Bounds from concavity in the Hubbard model with exchange on the dimerized chain at n = 1

Spin-½ electrons move on an infinite one-dimensional lattice with sites A and B in each cell. Each cell's bonds, with the far end's cell offset in brackets, are of two types:
  α (strong): A–B, with t = 1, J = 0.5
  β (weak): B–A(1), with t = 0.7, J = 0.24
Each site has two bonds.

  H = Σ_bonds [−t T_ij + J S_i·S_j] + Σ_sites (U/2) q_i²,

with T_ij = Σ_σ (c†_iσ c_jσ + h.c.), q_i = n_i − 1 and S_i the spin at i. Here U = 4. There is n = 1 electron per site, and e is the ground-state energy per site. What do energy bounds at other values of U prove about w = ⟨∂H/∂U⟩ per site, in any ground state at U = 4?

Bounds on e and w are rounded outwards (lower ones down, upper ones up). Gaps come from the printed numbers.

Here w = 0.5⟨q_i²⟩, averaged over equivalent terms. The ground state at U = 4 is a trial state at any other U, so e(U) ≤ e(4) + (U − 4)w. A lower bound at a larger U therefore limits w from below, and one at a smaller U from above.

Lower bounds come from Anderson's argument. In a symmetry-averaged state equivalent terms have equal means, so one cell of H has the same mean as any cluster operator h with the same total coefficient for each type of term. That mean is at least the lowest level of h over all particle numbers. All sites are equivalent. The coefficients are optimized on the sites A0 B0 A1 B1, and then on A0 B0 A1 B1 A2 B2 A3 B3, there with T_ij and S_i·S_j allowed on further pairs, in 6 s a point. Sites are named by position, so B1 is site B of cell 1. Upper bounds are from matrix-product states of bond dimension up to 56. The gap between the two is given relative to the energy that the upper bound gains over uncorrelated sites, filled at random so as to minimize just the on-site terms. These have energy 0.

At U = 4, with sites numbered from 1 as listed, the coefficients on four sites round to
  h = −(T_12 + T_34)/2 − 0.7 T_23 + 0.5(S_1·S_2 + S_3·S_4)/2 + 0.24 S_2·S_3 + 0.27(q_1² + q_4²)/2 + 3.73(q_2² + q_3²)/2.
With 0, 1, 2, … electrons the lowest levels are about 4.00, 1.34, −0.62, −0.99, −1.376, −0.99, −0.62, 1.34, 4.00. The proved minimum gives e ≥ −1.3758/2 = −0.6879.

At U = 8, the coefficients on four sites round to
  h = −(T_12 + T_34)/2 − 0.7 T_23 + 0.5(S_1·S_2 + S_3·S_4)/2 + 0.24 S_2·S_3 + 0.21(q_1² + q_4²)/2 + 7.79(q_2² + q_3²)/2.
The levels are about 8.00, 3.35, −0.34, −0.60, −0.951, −0.60, −0.34, 3.35, 8.00. The proved minimum gives e ≥ −0.9515/2 ≥ −0.4758.

The table's other lower bounds, including all those on 8 sites, come from separate certificates that are not shown. Unless stated otherwise, what follows uses the better lower bound in each row.
U | lower bound, 4 sites | lower bound, 8 sites | upper bound | gap
0 | −1.3032 | −1.2203 | – | –
1 | −1.0911 | −1.0114 | – | –
2 | −0.9205 | −0.8491 | −0.8435 | 0.66%
3 | −0.7882 | −0.7284 | – | –
4 | −0.6879 | −0.6398 | −0.6380 | 0.28%
6 | −0.5551 | −0.5238 | – | –
8 | −0.4758 | −0.4535 | −0.4528 | 0.15%
12 | −0.3892 | −0.3745 | – | –
16 | −0.3437 | −0.3319 | – | –

The chords from U = 4 are:
  to 0: w ≤ (−0.6380 + 1.2203)/4 ≤ 0.146
  to 1: w ≤ (−0.6380 + 1.0114)/3 ≤ 0.125
  to 2: w ≤ (−0.6380 + 0.8491)/2 ≤ 0.106
  to 3: w ≤ (−0.6380 + 0.7284) ≤ 0.091
  to 6: w ≥ (−0.5238 + 0.6380)/2 ≥ 0.057
  to 8: w ≥ (−0.4535 + 0.6380)/4 ≥ 0.046
  to 12: w ≥ (−0.3745 + 0.6380)/8 ≥ 0.032
  to 16: w ≥ (−0.3319 + 0.6380)/12 ≥ 0.025
So 0.057 ≤ w ≤ 0.091, from U = 6 and 3. The trial state has 0.075 (uncertified). With four sites the range is 0.041 to 0.142.

At U = 2 the best chords go to 3 and 1: w ≥ (−0.7284 + 0.8435) ≥ 0.115 and w ≤ (−0.8435 + 1.0114) ≤ 0.168, against 0.137 in the trial state.
At U = 8 the best chords go to 12 and 6: w ≥ (−0.3745 + 0.4528)/4 ≥ 0.019 and w ≤ (−0.4528 + 0.5238)/2 ≤ 0.036, against 0.028 in the trial state.
Thus w falls by at least 0.079 from U = 2 to 8. Concavity also fills in the table: e(5) is at least the average of −0.6398 and −0.5238, so at least −0.5818, and at most −0.6380 + 1 × (0.091) ≤ −0.5470.